Frustrating spins 1/2 and 1 on a 7-site fragment of the face-centred cubic lattice

Sites 1, 2, 4, 7 have spin s = 1; sites 3, 5, 6 have spin s = 1/2. H = Σ J Sᵢ·Sⱼ over 12 bonds:
J = 1 on 1–3, 2–3, 3–4, 3–6, 5–6, 6–7
J = −1 on 1–2, 1–4, 2–4
J = x on 3–5, 4–6, 5–7
As x rises from 0, bound the first point x* at which the ground state's total spin changes.

Bounds are rounded outwards (lower ones down, upper ones up), and the intercepts and slopes of the states' lines are rounded up. Percentages come from the printed bounds.

Write H = A + xB. For x ≤ 0, Lieb–Mattis applies to the sublattices {1,2,4,6} and {3,5,7}, of spins 3×1 + 1/2 = 7/2 and 2×1/2 + 1 = 2, so S = 3/2. Let E be the lowest energy with S = 3/2, and F that of the other 5 sectors. Certified diagonalization (<0.1 s) gives, at x = 0:
S | multiplets | energy ≥ | slope ⟨B⟩ ≤
1/2 | 30 | −4.001 | 0.084
3/2 | 42 | −6.426 | 1.135
5/2 | 34 | −6.343 | 0.834
7/2 | 18 | −6.212 | 0.334
9/2 | 6 | −4.558 | 0.850
The one sector left out has energy ≥ −0.501.

Split B into solvable pieces, with S(…) summing spins:
  S₅·S(3,7) ≥ −(1/2)×(3/2 + 1) = −1.25
  S₄·S₆ ≥ −(1/2)×(1 + 1) = −1
So B ≥ −1.25 − 1 = −2.25. By Weyl, F ≥ −6.343 − 2.25x while E's state at x = 0 gives E ≤ −6.425 + 1.135x, so x* ≥ 0.082/3.385 ≥ 0.0242.

E and F are concave, so they lie above their chords and below their states' lines ⟨A⟩ + x⟨B⟩. The spin holds while one of E's lines is under F's chords, and has changed once one of F's lines is under E's chords. A coarse scan first finds the spin changed at x = 0.5, so start there.
x = 0.5: E ≥ −5.886 with line −6.372 + 0.975x, and F ≥ −6.337 (S = 5/2) with line −5.791 − 1.088x.
  −6.425 + 1.135x minus F's chord is −0.082 at 0 and 0.4795 at 0.5, so x* ≥ 0.5×0.082/0.5615 ≥ 0.073.
  −5.791 − 1.088x minus E's chord is 0.635 at 0 and −0.449 at 0.5, so x* ≤ 0.5×0.635/1.084 ≤ 0.30.
x = 0.2: E ≥ −6.202 with line −6.421 + 1.101x, and F ≥ −6.193 (S = 5/2) with line −6.311 + 0.596x.
  [0, 0.2] is safe: at worst, at 0.2, −6.200 < −6.193.
  −6.421 + 1.101x minus F's chord is −0.0078 at 0.2 and 0.4665 at 0.5, so x* ≥ 0.2 + 0.3×0.0078/0.4743 ≥ 0.204.
  −6.311 + 0.596x minus E's chord is 0.0102 at 0.2 and −0.127 at 0.5, so x* ≤ 0.2 + 0.3×0.0102/0.1372 ≤ 0.223.
x = 0.23: E ≥ −6.1688 with line −6.4204 + 1.0943x, and F ≥ −6.1767 (S = 5/2) with line −6.283 + 0.4627x.
  −6.4204 + 1.0943x minus F's chord is −0.00854 at 0.2 and 0.007989 at 0.23, so x* ≥ 0.2 + 0.03×0.00854/0.016529 ≥ 0.2155.
  −6.283 + 0.4627x minus E's chord is 0.01154 at 0.2 and −0.007779 at 0.23, so x* ≤ 0.2 + 0.03×0.01154/0.019319 ≤ 0.2180.
x = 0.217: E ≥ −6.183 with line −6.421 + 1.0972x, and F ≥ −6.1832 (S = 5/2) with line −6.298 + 0.5296x.
  −6.4204 + 1.0943x minus F's chord is −0.00854 at 0.2 and 0.0002631 at 0.217, so x* ≥ 0.2 + 0.017×0.00854/0.0088031 ≥ 0.2164.
  −6.298 + 0.5296x minus E's chord is 0.00992 at 0.2 and −0.0000768 at 0.217, so x* ≤ 0.2 + 0.017×0.00992/0.0099968 ≤ 0.2169.

So 0.2164 ≤ x* ≤ 0.2169. The width is 0.23% of the lower end, and Weyl's bound reached 11% of that end. To first order in x, S = 7/2 would cross at (−6.212 + 6.426)/(1.135 − 0.334) ≈ 0.267. Classical spins start to cant near 0.226. Further diagonalization finds a ground state with S = 5/2 at x = 0.218, 0.5, 1, 1.5 and 2; S = 3/2 at x = 3, 5 and 10.